One- and two-photon Jaynes–Cummings model with a Stark term and a Kerr term: lowest level of a sector

A doublet (σz = ±1, σ₊ = σ₋† = |↑⟩⟨↓|) couples to an untruncated oscillator a. In units of a's quantum,
H = a†a + σz + 0.5σz a†a + 0.05a†²a² + 0.25(a²σ₊ + a†²σ₋) + 0.6(aσ₊ + a†σ₋).
Enclose the lowest energy E among the states that H connects to |1,↓⟩ (one quantum).

Bounds are rounded outwards (lower ones down, upper ones up). Gaps, misses and percentage errors come from the printed numbers.

a²σ₊ annihilates |1,↓⟩, and aσ₊ and a†²σ₋ alternately generate |1,↓⟩, |0,↑⟩, |2,↓⟩, |1,↑⟩, |3,↓⟩, …. In this chain d(n) = ⟨n|H|n⟩ and β(n) = ⟨n−1|H|n⟩², counting sites from 0.
|j+1,↓⟩: d(2j) = (j+1) − 1 − 0.5(j+1) + 0.05j(j+1) = 0.05j² + 0.55j − 0.5, β(2j) = 0.0625j(j+1).
|j,↑⟩: d(2j+1) = j + 1 + 0.5j + 0.05j(j−1) = 0.05j² + 1.45j + 1, β(2j+1) = 0.36(j+1).
Thus d = −0.5, 1, 0.1, 2.5, 0.8, 4.1, 1.6, 5.8, … and β = 0, 0.36, 0.125, 0.72, 0.375, 1.08, 0.75, 1.44, ….

For any weight q > 0, a link can lower the energy by at most qψ(n)² + (β/q)ψ(n−1)², by a completed square. So H ≥ diag R, with R(n) = d(n) − q(n) − β(n+1)/q(n+1) and q(0) = 0. The weights q(2j) = 0.2(j+1) and q(2j+1) = 1.25(j+1) give, for n ≥ 1,
R(2j) = 0.05j² + 0.55j − 0.5 − 0.2(j+1) − 0.288 = 0.05j² + 0.35j − 0.988,
R(2j+1) = 0.05j² + 1.45j + 1 − 1.25(j+1) − 0.3125(j+1) = 0.05j² − 0.1125j − 0.5625.
So R = −0.788, −0.5625, −0.588, −0.625, −0.088, … and E ≥ R(0) = −0.788.

Now keep sites 0 to 4 exact. For the tail, q(2j) = 0.25(j+1) and q(2j+1) = 1.25(j+1) give, for n ≥ 1,
R(2j) = 0.05j² + 0.55j − 0.5 − 0.25(j+1) − 0.288 = 0.05j² + 0.3j − 1.038,
R(2j+1) = 0.05j² + 1.45j + 1 − 1.25(j+1) − 0.25(j+1) = 0.05j² − 0.05j − 0.5.
Beyond site 4, R(n) ≥ R(5) = −0.4 ≥ x = −0.7363, so there the pivots of H − x, eliminated inwards by p(n) = d(n) − x − β(n+1)/p(n+1), are at least q(n). From q(5) = 3.75, rounding down:
p(4): 1.5363 − 1.08/3.75 → 1.2483
p(3): 3.2363 − 0.375/1.2483 → 2.9358
p(2): 0.8363 − 0.72/2.9358 → 0.591
p(1): 1.7363 − 0.125/0.591 → 1.5247
p(0): 0.2363 − 0.36/1.5247 → 0.0001
All are positive, so E ≥ −0.7363. The state ψ = (100, −39, 23, −7, 3) has Σψ² = 12108 and Σdψ² = −5000 + 1521 + 52.9 + 122.5 + 7.2 = −3296.4, and the links subtract 2(3900√0.36 + 897√0.125 + 161√0.72 + 21√0.375) ≥ 5613.2, so ⟨H⟩ ≤ (−3296.4 − 5613.2)/12108 ≤ −0.7358.

The coupling lowers the level by S = d(0) − E ≈ 0.236. Each row is a separate certificate, whose pivots keep more digits than the worked ones.
last site kept | lower (pivots) | upper (chain cut there) | gap/S | time
1 | −0.742 | −0.710 | 0.14 | 3 ms
2 | −0.739 | −0.728 | 0.047 | 4 ms
3 | −0.7370 | −0.7351 | 0.0081 | 5 ms
5 | −0.736110 | −0.736074 | 1.5e-4 | 4 ms
6 | −0.7360900 | −0.7360878 | 9.3e-6 | 4 ms
8 | −0.736089515 | −0.736089503 | 5.1e-8 | 5 ms

The bound −0.788 misses by 22% of S, of which 75% is ⟨R⟩ − R(0) and 25% the dropped squares. Uncertified, ⟨a†a⟩ ≈ 0.920 and ⟨σz⟩ ≈ −0.738.

Second-order perturbation theory about site 0 gives −0.5 − 0.36/1.5 ≈ −0.74000, which is too low by 1.7% of S. Fourth order adds (0.36/1.5²)(0.36/1.5 − 0.125/0.6) ≈ 0.00507, and the sum, −0.73493, is too high by 0.49% of S.

With the couplings scaled by λ, new round weights, and the miss and S taken from each row's upper bound:
λ | bound from the least R | E | its miss/S
0.25 | −0.51800 | [−0.51499, −0.51498] | 20%
0.5 | −0.5720 | [−0.5597, −0.5596] | 21%
1.5 | −1.250 | [−1.030, −1.029] | 42%
2 | −1.852 | [−1.467, −1.466] | 40%
3 | −3.742 | [−2.979, −2.978] | 31%